Choosing moments to bound the energy of a wheel with 6 spokes in the attractive Hubbard model

The seven sites have one orbital each, and the 12 bonds are 1–2–…–7, 1–6, 1–7, 2–7, 3–7, 4–7 and 5–7. The Hamiltonian is H = −t Σ hᵢⱼ + U Σ nᵢ↑nᵢ↓, where hᵢⱼ = Σσ (c†ᵢσ cⱼσ + h.c.) hops along a bond. Here t = 1 and U = −4, so energies are in units of t.

E₀ is the lowest energy of this finite lattice model with six electrons. Which of nine families of constraints raise a lower bound on it most cheaply?

Bounds are rounded outwards (lower ones down, upper ones up). Unless stated otherwise, gaps and percentages come from the printed numbers.

The one-electron levels are −3.646, −1 (twice), 1 (twice), 1.646 and 2, so six free electrons close a shell below a gap of 2.000, at a total of −11.29. With the interaction, the best determinant found gives E₀ ≤ −17.0207, and a Lanczos vector of spin 0 over 1225 determinants gives E₀ ≤ −18.0271. Their difference, 1.0064, serves as the correlation energy.

A ground state makes the matrix ⟨A†B⟩ positive semidefinite for A, B in any list of operators, and has ⟨A†(Σnᵢ − 6)⟩ = 0, so the least ⟨H⟩ under these conditions is a lower bound. The first list has 1, cᵢσ, nᵢ, nᵢ↑nᵢ↓, cᵢ↑cᵢ↓, the spins Sᵢ and their adjoints. Averaging over spin rotations and the 12 permutations of the sites that preserve H leaves 29 unknown moments, and the bound is −23.2916, which up to rounding is the free value plus U for three pairs. No state has the optimal moments found. They make site 7 empty, single and double with probabilities p₀ = 0.689, p₁ = 0.000 and p₂ = 0.311, for which Cauchy–Schwarz limits √(⟨h₁₇⟩² + ⟨h₂₇⟩² + ⟨h₃₇⟩² + ⟨h₄₇⟩² + ⟨h₅₇⟩² + ⟨h₆₇⟩²) to √(8p₁)(√p₀ + √p₂) = 0.00, yet they have √(0.756² + 0.756² + 0.756² + 0.756² + 0.756² + 0.756²) = 1.85.

At site 1 the equations of motion are
  [c₁↑, H] = −c₂↑ − c₆↑ − c₇↑ − 4n₁↓c₁↑,
  [n₁↓c₁↑, H] = −4n₁↓c₁↑ − (n₁↓c₂↑ − S⁻₁c₂↓ + c†₂↓c₁↑c₁↓) − (n₁↓c₆↑ − S⁻₁c₆↓ + c†₆↓c₁↑c₁↓) − (n₁↓c₇↑ − S⁻₁c₇↓ + c†₇↓c₁↑c₁↓).
They suggest some of these nine candidates, each taken together with adjoints, spin-rotated images and i ↔ j:
- Hubbard operators: nᵢ↓cᵢ↑ on the 7 sites
- hops: Σσ c†ᵢσ cⱼσ on the 12 bonds
- spin-flip hops: c†ᵢ↑cⱼ↓ on the 12 bonds
- charge-dressed electrons: nᵢcⱼ↑ on the 12 bonds
- pair-dressed holes: c†ⱼ↓cᵢ↑cᵢ↓ on the 12 bonds
- electron triples: cᵢ↑cᵢ↓cⱼ↑ on the 12 bonds
- distant pair dressings: c†ₖ↓cᵢ↑cᵢ↓ on the 9 pairs i, k two bonds apart
- three-site operators: the spin-½ parts of c†cc, one factor per site, on the 21 connected triples
- stationarity conditions: ⟨[H, A†B]⟩ = 0, true of any eigenstate, for A and B of the form cᵢ↑ or nᵢ↓cᵢ↑

Each round tries every candidate left. The table gives the share of the remaining gap that it closes, and in brackets the moments that it adds. Of those that close at least 2% and a third of the round's largest share, the best per added moment is kept. A row ends when its family is kept. We stop after six rounds. Figures for sets whose bounds aren't printed use unrounded values.

candidate | round 1 | round 2 | round 3 | round 4 | round 5 | round 6
Hubbard operators | 89% (9)
hops | 52% (33) | 0% (30) | 0.1% (23) | 0% (18) | 1% (13) | 0% (0)
spin-flip hops | 60% (27) | 0% (24) | 0% (22) | 0% (17) | 0% (17) | 5% (0)
charge-dressed electrons | 14% (43) | 29% (46)
pair-dressed holes | 0% (41) | 9% (49) | 46% (66)
electron triples | 0% (43) | 0% (39) | 0% (29) | 3% (11) | 0.4% (0) | 0% (0)
distant pair dressings | 0% (24) | 13% (30) | 29% (57) | 48% (59)
three-site operators | 17% (328) | 33% (378) | 58% (414) | 69% (397) | 62% (395)
stationarity conditions | 0% (7) | 0.2% (6) | <0.1% (6) | 0.5% (6) | <0.1% (6) | 1% (0)

round | added | moments | largest block | seconds for the kept set | E₀ ≥ | gap/correlation energy
1 | Hubbard operators | 38 | 6 | 0.04 | −18.6197 | 59%
2 | charge-dressed electrons | 84 | 12 | 0.08 | −18.4459 | 42%
3 | pair-dressed holes | 150 | 19 | 0.1 | −18.2522 | 22%
4 | distant pair dressings | 209 | 24 | 0.2 | −18.1433 | 12%
5 | three-site operators | 604 | 57 | 3.3 | −18.0718 | 4.4%
6 | spin-flip hops | 604 | 57 | 3.3 | −18.0697 | 4.2%

The pair-dressed holes work together with the charge-dressed electrons: they raise the bound by 0.052 in round 2, but by 0.1937 in round 3. Once the Hubbard operators are in, the gain from spin-flip hops falls from 3.150 to under 0.001. Leaving one family out of the final set multiplies its gap by 5.1 (Hubbard operators), 2.2 (charge-dressed electrons), 2.3 (pair-dressed holes), 1.59 (distant pair dressings), 2.7 (three-site operators) and 1.05 (spin-flip hops).

Here are some uncertified moments of the optima found, beside the symmetry-averaged trial state's.

moment | round 1 | round 2 | round 6 | trial state
⟨n₁⟩ | 0.905 | 0.911 | 0.910 | 0.911
⟨n₇⟩ | 0.567 | 0.536 | 0.542 | 0.536
⟨n₁↑n₁↓⟩ | 0.351 | 0.345 | 0.329 | 0.326
⟨n₇↑n₇↓⟩ | 0.139 | 0.121 | 0.125 | 0.119
⟨h₁₂⟩ | 0.918 | 0.933 | 0.945 | 0.952
⟨h₁₇⟩ | 0.689 | 0.680 | 0.666 | 0.669

With the multipliers checked in interval arithmetic, the families kept give −18.0697 ≤ E₀ ≤ −18.0271. For other values of U, here is the bracket with the first list and Hubbard operators, and the share of it that one more family closes.

U | −8 | −2 | 1 | 2 | 4 | 8 | 16
E₀ ≤ | −27.548 | −14.268 | −10.079 | −9.045 | −7.477 | −5.787 | −4.561
E₀ ≥ | −28.448 | −14.479 | −10.136 | −9.243 | −8.028 | −6.720 | −5.559
hops | 0% | 0% | 0% | 0% | 0% | 0% | 0%
spin-flip hops | 0% | 0% | 0% | 0% | 0% | 0% | 0%
charge-dressed electrons | 35% | 29% | 26% | 22% | 18% | 14% | 10%
pair-dressed holes | 13% | 7% | 3% | 2% | 2% | 3% | 2%
electron triples | 0% | 0% | 0% | 0% | 0% | 0% | 0%
distant pair dressings | 9% | 16% | 15% | 14% | 12% | 10% | 7%
three-site operators | 14% | 56% | 71% | 47% | 28% | 22% | 18%
stationarity conditions | 0.1% | <0.1% | 0% | 0% | <0.1% | 0.2% | 1%